Two coupled potential curves

(a) A particle on the line with two internal states has H = −d²/dx² + [[V₁, C], [C, V₂]] (ħ²/2m = 1), with V₁ = 4x², V₂ = 4x² + 4 and C = x. Enclose its lowest energy E₀.
(b) As in (a), with C = 2x.
(c) As in (a), with C = 3x.

Bounds are rounded outwards (lower ones down, upper ones up). Gaps and percentages come from the rounded numbers as printed.

(a) Each channel obeys −d²/dx² ≥ W′ − W² with a W of its own. So with Uᵢ = Vᵢ + Wᵢ′ − Wᵢ², H ≥ E if U₁ > E and (U₁ − E)(U₂ − E) ≥ C² everywhere.

Take W₁ = W₂ = 19x/10, and E = 15/8. Then
  U₁ − E = 39x²/100 + 1/40
  U₂ − E = 39x²/100 + 161/40
  (U₁ − E)(U₂ − E) − C² = 1521x⁴/10000 + 1159x²/2000 + 161/1600
so E₀ ≥ 15/8 = 1.875.

Upper bound. Put exp(−a(x − bᵢ)²/2) in channel i, with overlap exp(−a(b₁ − b₂)²/4). For a = 2, b₁ = 0 and b₂ = 1, the channels' energies are 1 + 1 = 2 and 1 + 1 + 8 = 10, and their coupling is e^(−1/2)/2. So E₀ ≤ 6 − √(4² + 1/(4e)) < 1.989.

So 1.875 ≤ E₀ ≤ 1.989, a gap of 5.8% of the height above the lower adiabatic curve's minimum (1.97). Numerically (uncertified) E₀ ≈ 1.9686. On the same scale the lower bound misses it by 4.8%, and the upper by 1.0%.

(b) Take W₁ = W₂ = 7x/4, and E = 17/10. Then
  U₁ − E = 15x²/16 + 1/20
  U₂ − E = 15x²/16 + 81/20
  (U₁ − E)(U₂ − E) − C² = 225x⁴/256 − 5x²/32 + 81/400 = (225/256)(x² − 4/45)² + 44/225
so E₀ ≥ 17/10 = 1.7.

For a = 2, b₁ = 0 and b₂ = 1, the channels' energies are 1 + 1 = 2 and 1 + 1 + 8 = 10, and their coupling is e^(−1/2). So E₀ ≤ 6 − √(4² + 1/e) = 6 − √(16 + 1/e) < 1.955.

So 1.700 ≤ E₀ ≤ 1.955, a gap of 14% of the height above the lower adiabatic curve's minimum (1.87). Numerically (uncertified) E₀ ≈ 1.8730. On the same scale the lower bound misses it by 9.3%, and the upper by 4.4%.

(c) Take W₁ = W₂ = 3x/2, and E = 4/3. Then
  U₁ − E = 7x²/4 + 1/6
  U₂ − E = 7x²/4 + 25/6
  (U₁ − E)(U₂ − E) − C² = 49x⁴/16 − 17x²/12 + 25/36 = (49/16)(x² − 34/147)² + 26/49
so E₀ ≥ 4/3 > 1.33.

For a = 2, b₁ = 0 and b₂ = 1, the channels' energies are 1 + 1 = 2 and 1 + 1 + 8 = 10, and their coupling is 3e^(−1/2)/2. So E₀ ≤ 6 − √(4² + 9/(4e)) < 1.90.

So 1.33 ≤ E₀ ≤ 1.90, a gap of 33% of the height above the lower adiabatic curve's minimum (1.71). Numerically (uncertified) E₀ ≈ 1.709. On the same scale the lower bound misses it by 22%, and the upper by 11%.